Casimir bounds for Fe₈Cu₄ as a pair of 6-rings joined by one bond

Sites 1, 3, 4, 5, 7, 9, 10, 11 are Fe³⁺ (s = 5/2); sites 2, 6, 8, 12 are Cu²⁺ (s = 1/2). H = Σ J Sᵢ·Sⱼ over 13 bonds (model values, cm⁻¹):
J = 50 on 1–7
J = 20 on 1–2, 1–6, 2–3, 3–4, 4–5, 5–6, 7–8, 7–12, 8–9, 9–10, 10–11, 11–12
Bound E₀, the lowest of its 2.7×10⁷ energies, by splitting H into solvable pieces.

Bounds, including those in the coupled state's steps, are rounded outwards (lower ones down, upper ones up). Gaps, the slack and its shares come from the printed numbers.

If H is a sum of pieces, E₀ is at least the sum of their lowest eigenvalues. S(A) sums the spins on the sites A, so S(A)² = Σ s(s+1) + 2Σ Sᵢ·Sⱼ. Two such spins of sizes a and b, coupled to c (written a ⊗ b → c), have S(A)·S(B) = [c(c+1) − a(a+1) − b(b+1)]/2. Images are under the 8 symmetries generated by (8 12)(9 11), (2 6)(3 5) and (1 7)(2 8)(3 9)(4 10)(5 11)(6 12).

Minimizing each bond, E₀ ≥ −8×20×(1/2)×(5/2 + 1) − 50×(5/2)×(5/2 + 1) − 4×20×(5/2)×(5/2 + 1) = −1417.5. That would need S₄·S(3,5) = −2×8.75 = −17.5, below its minimum −15.

A star is a site with some of its neighbours. A linear program shares the couplings among stars:
  20 S₂·S(1,3) ≥ −20×(1/2)×(5 + 1) = −60; likewise S₆·S(1,5), S₈·S(7,9) and S₁₂·S(7,11)
  20 S₄·S(3,5) ≥ −20×(5/2)×(5 + 1) = −300; likewise S₁₀·S(9,11)
  50 S₁·S₇ ≥ −50×(5/2)×(5/2 + 1) = −437.5
So E₀ ≥ −4×60 − 2×300 − 437.5 = −1277.5.

Any state's mean energy bounds E₀ from above. A collinear state with 2, 4, 6, 7, 9, 11 down satisfies every bond and gives −312.5 − 4×125 − 8×25 = −1012.5. In a coupled state Sᵢ acts as gᵢS(A) (projection theorem), with g = 1 at first. Joining A to B adds the energy K times the product S(A)·S(B), where K = Σ J gᵢgⱼ over the bonds between them:
  Align S(2,6,7) to 7/2: g = 1/7 for s = 1/2 and 5/7 for s = 5/2.
  Align S(3,5) to 5: g = 1/2.
  Align S(8,12) to 1: g = 1/2.
  Align S(9,11) to 5: g = 1/2.
  S(9,11) with S₁₀, 5 ⊗ 5/2 → 5/2: product (8.75 − 30 − 8.75)/2 = −15, K = 2×20×(1/2) = 20, energy −300; g scales by (30 − 15)/8.75 = 12/7 and −5/7.
  S(3,5) with S₄, 5 ⊗ 5/2 → 5/2: product (8.75 − 30 − 8.75)/2 = −15, K = 2×20×(1/2) = 20, energy −300; g scales by (30 − 15)/8.75 = 12/7 and −5/7.
  S(3,4,5) with S(8,12), 5/2 ⊗ 1 → 7/2: product (15.75 − 8.75 − 2)/2 = 2.5, K = 0, energy 0; g scales by (8.75 + 2.5)/15.75 = 5/7 and 2/7.
  S(3,4,5,8,12) with S(9,10,11), 7/2 ⊗ 5/2 → 1: product (2 − 15.75 − 8.75)/2 = −11.25, K = 2×20×(1/7)×(6/7) = 240/49, energy −2700/49; g scales by (15.75 − 11.25)/2 = 9/4 and −5/4.
  S(2,6,7) with S(3,4,5,8…12), 7/2 ⊗ 1 → 5/2: product (8.75 − 15.75 − 2)/2 = −4.5, K = 2×20×(1/7)×(135/98) + 2×20×(9/28)×(5/7) = 5850/343, energy < −76.74; g scales by (15.75 − 4.5)/8.75 = 9/7 and −2/7.
  S₁ with S(2…12), 5/2 ⊗ 5/2 → 0: product (0 − 8.75 − 8.75)/2 = −8.75, K = 2×20×(9/49) + 50×(45/49) = 2610/49, energy −6525/14.
So E₀ ≤ −2×300 − 2700/49 − 76.74 − 6525/14 < −1197.9, with S = 0.

method | certified E₀ | relative gap to −1229.1
13 bonds | ≥ −1417.5 | 15%
+ 18 stars | ≥ −1277.5 | 3.9%
+ mixtures of S(A)², S(B)², S(A)·S(B) on pairs, ≤ 6 connected sites, stars or bicliques (0.2 s) | ≥ −1277.5 | 3.9%
SDP, ⟨O†O⟩ ≥ 0 for O linear in the spins (19 moments, <0.1 s) | ≥ −1547.4 | 26%
SDP, O quadratic (393 moments, 0.4 s) | ≥ −1232.4 | 0.27%
collinear | ≤ −1012.5 | 18%
coupled | ≤ −1197.9 | 2.5%
matrix-product state (55 multiplets kept, S = 0, 0.9 s) | ≤ −1229.1 | 0

Uncertified ⟨Sᵢ·Sⱼ⟩, averaged over images, in the matrix-product state (coupled state in brackets): −1.20 (−1.32) on 1–2, −8.28 (−8.04) on 1–7, −1.52 (−1.13) on 2–3, −7.47 (−7.50) on 3–4. The last split's slack, −1229.1 + 1277.5 = 48.4, divides among its pieces by how far their means in that state (from unrounded correlations) exceed their minima:
piece | mean | minimum | share with images
50 S₁·S₇ | −414.2 | −437.5 | 48%
20 S₂·S(1,3) | −54.4 | −60 | 46%
20 S₄·S(3,5) | −298.6 | −300 | 6%